100 spins with all-to-all anisotropic exchange: bounds from sums of squares

100 spins ½ in a fully symmetric state have antiferromagnetic couplings along x and ferromagnetic ones along y, in a field (0, 0, 100). On the 101 states of S = 50, with [S_x, S_y] = iS_z,
H = 2 S_x² − 3 S_y² − 100 S_z.
Bound the lowest eigenvalue E.

Bounds are rounded outwards (lower ones down, upper ones up). Gaps and percentages come from the printed numbers, unless stated otherwise.

A coherent state along the unit vector n has ⟨S_x²⟩ = 2475 n_x² + 25, so ⟨H⟩ = 4950 n_x² − 7425 n_y² − 5000 n_z − 25. At n = (0, √0.886431, 0.337), E ≤ −8291.75. At the unrounded minimum the curvatures of ⟨H⟩/S are 263.33 and 495.00, so harmonic fluctuations would lower its −8291.751 by (√495.00 − √263.33)²/4, to −8300.815 (uncertified). With m the projection on the unrounded best n, the states m = 49 and 48 lie 379 and 751 above m = 50, and |⟨50|H|48⟩| ≈ 82.3. Mixing m ≥ 48 gives E ≤ −8300.669, m ≥ 46 gives E ≤ −8301.009 and m ≥ 42 gives E ≤ −8301.024.

Berezin–Lieb. H is an integral over coherent-state projectors, which resolve the identity, of a function found by S_x → 51 n_x and S_x² → 51·51.5 n_x² − 25.5. So E is at least that function's minimum on the sphere. The function is 5253 n_x² − 7879.5 n_y² − 5100 n_z + 25.5. Adding 7879.5 (n² − 1) and completing squares, E ≥ 25.5 − 7879.5 − 2550²/7879.5 ≥ −8679.25.

Real squares. Adding 3 times the Casimir S_x² + S_y² + S_z² = 2550 gives H + 7650 = 5 S_x² + 3 S_z² − 100 S_z. Completing each square, E ≥ −7650 − 50²/3 ≥ −8483.34. Equality would need the sharp values S_x = 0 and S_z ≈ 16.7, against ΔS_x ΔS_y ≥ |⟨S_z⟩|/2 ≈ 8.35. Complex squares A†A, with A linear in the spin, could also use the commutators, but here the best of them give only −8483.19.

Diagonalization gives E ≤ −8301.02413, which is about 9.27 below the best coherent state's −8291.751. Gaps are shares of that 9.27. The harmonic estimate is too high by 2.3%. The best sums of squares of polynomials of degree d in the spin give these bounds, beside the (uncertified) moments of their dual solutions. Each row has its own certificate, which isn't printed.
d | operators | E ≥ | gap | ⟨S_x²⟩ | ⟨S_y²⟩ | ⟨S_z²⟩ | ⟨S_z⟩ | time
1 | 4 | −8483.18056 | 1965% | 0.03 | 2272.31 | 277.66 | 16.66 | 20 ms
2 | 9 | −8301.41669 | 4.2% | 17.91 | 2215.54 | 316.56 | 16.91 | 60 ms
3 | 16 | −8301.02437 | 0.0026% | 18.15 | 2215.79 | 316.06 | 16.90 | 0.2 s
exact | – | −8301.02414 | – | 18.15 | 2215.79 | 316.06 | 16.90 | –

For other spins, with the linear terms multiplied by S/50, the energy, that scale and each method's gap are below. The row S = 50 uses the figures above, and the others unrounded ones.
S | E ≤ | scale | Berezin–Lieb | real squares | d = 1 | d = 2
25/2 | −512.97 | 2.47 | 3940% | 1833% | 1827% | 19%
25 | −2067.31 | 4.73 | 4037% | 1923% | 1920% | 8.7%
50 | −8301.02 | 9.27 | 4080% | 1967% | 1965% | 4.2%
100 | −33268.44 | 18.4 | 4098% | 1987% | 1986% | 2.1%